Ground-state bootstrap of coupled anharmonic modes

On the whole of ℝ², with ħ = 1, H = ½(p_x² + p_y²) + V and
  V = 0.5x² + 0.5y² + 0.1y⁴ + 0.5x²y².
Bound the ground energy E₀ on both sides.

Bounds, including derived ones, are rounded outwards (lower ones down, upper ones up). Widths and growth factors come from the printed numbers, and keep two significant digits.

The ground state is invariant under y → −y and x → −x. The partial derivatives of V are
  V_x = xy² + x
  V_y = x²y + 0.4y³ + y
Stationarity, ⟨[H, O]⟩ = 0, gives
  O = xp_x: ⟨p_x²⟩ = ⟨x²y²⟩ + ⟨x²⟩
  O = yp_y: ⟨p_y²⟩ = ⟨x²y²⟩ + 0.4⟨y⁴⟩ + ⟨y²⟩
So E₀ = ⟨ε⟩, with ε = 1.5x²y² + 0.3y⁴ + x² + y².

Every state has ⟨O†O⟩ ≥ 0, and the ground state also has ⟨O†[H, O]⟩ ≥ 0, as O cannot lower its energy. For O = ∂_x + W, with a polynomial W, these are ⟨P⟩ ≥ 0 and ⟨N⟩ ≥ 0, where
  P = xV_x + W² − W_x, N = ½V_xx − 2WV_x + 0.5|∇W|², and likewise in the other variables.

From below:
  O = ∂_x + x: P₁ = x²y² + 2x² − 1
  O = ∂_y + 1.1y: P₂ = x²y² + 0.4y⁴ + 2.21y² − 1.1
  ε − 0.5P₁ − 0.5P₂ = 0.5x²y² + 0.1y⁴ − 0.105y² + 1.05
This equals 1.02 + 0.5x²y² + vᵀGv, where the positive pivots of G's Gaussian elimination show that it is a sum of squares:
  v = (y², 1), G = [0.1, −0.0525; −0.0525, 0.03], pivots ≈ 0.10, 0.0024
Hence E₀ ≥ 1.02.

From above:
  O = ∂_x + 1.3x: N₃ = −2.6x²y² − 2.6x² + 0.5y² + 1.345
  O = ∂_y + 1.5y: N₄ = −3x²y² − 1.2y⁴ + 0.5x² − 2.4y² + 1.625
  −ε − 0.47N₃ − 0.41N₄ = 0.952x²y² + 0.192y⁴ + 0.017x² − 0.251y² − 1.2984
This equals −1.39 + 0.017x² + 0.952x²y² + vᵀGv:
  v = (y², 1), G = [0.192, −0.1255; −0.1255, 0.0916], pivots ≈ 0.19, 0.0096
Hence E₀ ≤ 1.39.

From below:
  O = ∂_x + 1.05x + 0.262xy²: P₅ = 0.068644x²y⁴ + 1.5502x²y² + 2.1025x² − 0.262y² − 1.05
  O = ∂_x + 1.03x + 0.016x³ + 0.258xy²: N₆ = −0.032x⁴y² − 0.516x²y⁴ − 0.030848x⁴ − 2.430488x²y² + 0.033282y⁴ − 2.01056x² + 0.76574y² + 1.03045
  O = ∂_y + 1.12y + 0.259x²y + 0.098y³: P₇ = 0.067081x⁴y² + 0.050764x²y⁴ + 0.009604y⁶ + 1.58016x²y² + 0.61952y⁴ − 0.259x² + 1.9604y² − 1.12
  O = ∂_y + 1.12y + 0.257x²y + 0.099y³: N₈ = −0.514x⁴y² − 0.4036x²y⁴ − 0.0792y⁶ + 0.0330245x⁴ − 2.545573x²y² − 1.0498955y⁴ + 0.78784x² − 1.30736y² + 1.1272
  ε − 0.601P₅ − 0.0822N₆ − 0.608P₇ − 0.0756N₈ = 0.000703552x⁴y² + 0.000807804x²y⁴ + 0.000148288y⁶ + 0.0000390534x⁴ − 0.0001760476x²y² − 0.0000318406y⁴ − 0.000423172x² + 0.001431388y² + 1.14209069
This equals 1.1405 + 0.001007804x²y⁴ + Σ vᵀGv:
  v = (x², 1), G = [0.0000390534, −0.000211586; −0.000211586, 0.00159069], pivots ≈ 3.9×10⁻⁵, 4.4×10⁻⁴
  v = (y³, x²y, y), G = [0.000148288, −0.0001, −0.0000159203; −0.0001, 0.000703552, −0.0000880238; −0.0000159203, −0.0000880238, 0.001431388], pivots ≈ 1.5×10⁻⁴, 6.4×10⁻⁴, 0.0014
Hence E₀ ≥ 1.1405.

Give weight 1 to x and y and weight 2 to each momentum. Both conditions, for all O up to a total weight, and stationarity, for products of two such O, form a semidefinite program in the moments. Its least and greatest ⟨H⟩ bound E₀, and its duals are checked exactly. The width between the bounds is relative to the zero-point energy, E₀ − min V ≈ 1.14.

constraints | free moments | lower | upper | width | seconds
⟨V⟩ with position moments only | 5 | 0 | none | — | 0.07
weight 2, without ⟨O†[H, O]⟩ ≥ 0 | 5 | 1.022 | none | — | 0.08
weight 2 (8 operators) | 5 | 1.022 | 1.369 | 0.30 | 0.1
weight 3 (16 operators) | 10 | 1.14404 | 1.1509 | 0.0060 | 0.2
weight 4 (30 operators) | 16 | 1.1444740 | 1.144521 | 4.1×10⁻⁵ | 0.3
weight 5 (50 operators) | 25 | 1.14447598 | 1.14447601 | 2.6×10⁻⁸ | 0.6

Trial states give E₀ ≤ 1.1485 (Hartree product) and E₀ ≤ 1.14447599 (44 oscillator states a variable). The bootstrap's upper bound passes the first at weight 4.

With constraints left out at weight 4, each bound's distance from the opposite end of the best interval, [1.14447598, 1.14447599], grows by the factor in brackets:

restriction | lower | upper
momenta appear in no product | 1.1428 (×840) | 1.318 (×3900)
⟨O†O⟩ only without momenta | 1.071 (×37000) | 1.156 (×260)
⟨O†[H, O]⟩ ≥ 0 only to weight 3, stationarity kept | 1.14404 (×220) | 1.1509 (×140)
no O of weight 4 acts on x | 1.144391 (×43) | 1.1476 (×69)
no O of weight 4 acts on y | 1.14427 (×100) | 1.1508 (×140)

The same constraints bound other means. The further columns are uncertified.

mean of | certified at weight 4 | a loose optimum at weight 2, without ⟨O†[H, O]⟩ ≥ 0 | Hartree product state
x² | [0.43354, 0.43368] | 0.50 | 0.43
y² | [0.37116, 0.37131] | 0.46 | 0.37
x²y² | [0.14593, 0.14615] | 0 within 10⁻⁴ | 0.16
x⁴ | [0.56838, 0.56847] | not fixed | 0.55
p_x² | [0.57961, 0.57970] | 0.50 | 0.58

The covariance of x² and y² is in [−0.01510, −0.01476], so they are anticorrelated. O = x − 0.05xy² has zero mean, ⟨O[H, O]⟩ ≤ 0.4827 and ⟨O²⟩ ≥ 0.4192, so E₁ − E₀ ≤ 1.152 (diagonalization gives 1.151). The harmonic approximation min V + ½Σω, with min V ≈ 0 and ω ≈ 1, 1, gives 1, which is provably too low.